A spin-1 Coulomb problem with Rashba coupling, in a Zeeman field

In effective atomic units, H = ½p² + (S_xp_y − S_yp_x) − S_z − 1/r, with spin-1 matrices S. Enclose E, the lowest level with J_z = L_z + S_z = −1 and odd parity in z, in the 3D continuum.

Bounds, including intermediate ones, are rounded outwards (lower ones down, upper ones up). Gaps and percentages come from the printed numbers.

Without the attraction, H₀ has the lowest band ½p² − √(p_y² + p_x² + 1²). At its minimum the spin lies along the field, and the energy is E₀ = −1.

Absorbing the coupling into a matrix gauge field costs at most (1 + 1)/2, so the diamagnetic inequality in z > 0 gives E ≥ −0.125 − 1 − 1 = −2.125. Giving 0.19p² to the attraction puts its lowest level in this sector, n = 2, at −0.125/0.38. Then the band of H₀ − 0.19p² starts at −1²/1.24 − 0.62·1²/2 ≥ −1.1165. Together, E ≥ −1.4455. From above, the trial function r e^(−λr) with nℓ, m, spin = 2p, 0, −1 has ⟨H⟩ = 0.5λ² − 0.5λ + 1, and λ = 0.5 gives E ≤ 0.875.

To prove E ≥ ε, show that H − ε has no negative eigenvalue. For a share t of the kinetic energy, write H − ε = [t(p² + λ²)/2 − 1/r] + W. The bracket is diagonal in the Sturmians, which are Coulomb functions with the common exponent λ and ⟨1/r⟩ = 1. Its entries are tλn − 1, with n = radial nodes + ℓ + 1, so only the first few are negative. If W ≥ 0, then W ≥ WP(PWP)⁻¹PW for any projector P (Aronszajn), and with P on a few Sturmians that leaves a finite matrix. For one function φ, with w = ⟨s, Wφ⟩ on each Sturmian s, the determinant changes sign, so that one negative eigenvalue is lifted, if ⟨φ, Wφ⟩ + Σw²/(tλn − 1) < 0. Sturmians left out of a table have w = 0.

Take t = 0.32, λ = 1.1 and ε = −1.27. Then the band of H₀ − 0.16p² starts at −1²/1.36 − 0.68·1²/2 = −457/425. That is at least ε + tλ²/2 = −1.0764, so W ≥ 0. For the single Sturmian φ with nℓ, m, spin = 2p, 0, −1,
  Wφ = [1.496/r + 0.665 + (S_xp_y − S_yp_x) − S_z]φ.
The table has each operator's element between s and φ at λ = 1. By scaling, w is their sum with the weights 0.665/1.1 ≈ 0.60455, 1 and −1/1.1 ≈ −0.90909, plus 1.496 for s = φ.
s (nℓ, m, spin) | overlap | S_xp_y − S_yp_x | S_z | w | tλn − 1 | w²/(tλn − 1)
2p, 0, −1 | 2 | 0 | −2 | 4.523 | −0.296 | −69.11
3p, 0, −1 | −1 | 0 | 1 | −1.514 | 0.056 | 40.93
3d, −1, 0 | 0 | −1 | 0 | −1.000 | 0.056 | 17.86
The last column and ⟨φ, Wφ⟩ = 4.523 add up to −5.8 < 0. That lifts the bracket's only negative entry, so E ≥ −1.27.

Now P takes all Sturmians with n ≤ N. The upper bound is Rayleigh–Ritz's in the same shells, with its own λ, and both are checked in interval arithmetic.
N | functions | λ | t | lower | upper | gap/binding | seconds, given λ
2 | 1 | 1.1 | 0.32 | −1.27 | 0.9 | 21 | 0.009
3 | 3 | 1 | 0.27 | −1.21 | 0.0 | 12 | 0.01
4 | 7 | 1 | 0.241 | −1.162 | −1.070 | 0.89 | 0.01
6 | 19 | 0.8 | 0.245 | −1.119 | −1.0964 | 0.22 | 0.01
8 | 37 | 0.8 | 0.226 | −1.1058 | −1.1024 | 0.033 | 0.01
11 | 75 | 0.8 | 0.22 | −1.103565 | −1.103450 | 0.0011 | 0.02
15 | 147 | 0.8 | 0.22 | −1.10350240 | −1.10350124 | 1.1e-5 | 0.03
21 | 300 | 0.8 | 0.22 | −1.10350178584 | −1.10350178500 | 8.1e-9 | 0.1
The binding energy obeys 0.10350178500 ≤ E₀ − E ≤ 0.10350178584, and relative gaps use its lower end. The earlier lower bounds fall short of the best upper one by 987% (diamagnetic inequality), 330% (shared kinetic energy) and 161% (one-function projection).

Perturbation theory from −1/8 adds 1 at first order, and −0.5 (ℓ = 2) at second order. Its total, 0.38, is above the best upper bound by 1430% of the binding energy.

Keeping only the lowest angular momenta, at N = 15 and the same λ, with t searched afresh:
max ℓ | its weight in ψ at N = 21 (uncertified) | lower | upper
1 | 0.0026 | −1.30 | 0.9
2 | 0.0875 | −1.19 | 0.0
3 | 0.6781 | −1.163 | −1.071
4 | 0.0511 | −1.129 | −1.085
5 | 0.1449 | −1.118 | −1.0972

The best Ritz function's moments (uncertified), with the first trial's in brackets, are ⟨1/r⟩ ≈ 0.175 (0.250), ⟨r⟩ ≈ 6.51 (5.00), ⟨S_xp_y − S_yp_x⟩ ≈ −0.369 (0) and ⟨S_z⟩ ≈ 0.832 (−1.00).

Other levels, bounded the same way:
sector | level | lower | upper | level − E ≥ | ≤
J_z = 1, even in z | 1 | −1.73469 | −1.73468 | −0.63119 | −0.63117
J_z = 0, even in z | 1 | −1.48164 | −1.48162 | −0.37814 | −0.37811
J_z = 2, even in z | 1 | −1.29717 | −1.29714 | −0.19367 | −0.19363

Varying the Zeeman field:
Zeeman field | E₀ | binding at least | at most
0 | −0.5 | 0.17180 | 0.17181
0.5 | −0.625 | 0.14935 | 0.14936
1 | −1 | 0.10350 | 0.10351
2 | −2 | 0.04848 | 0.04849
4 | −4 | 0.03773 | 0.03774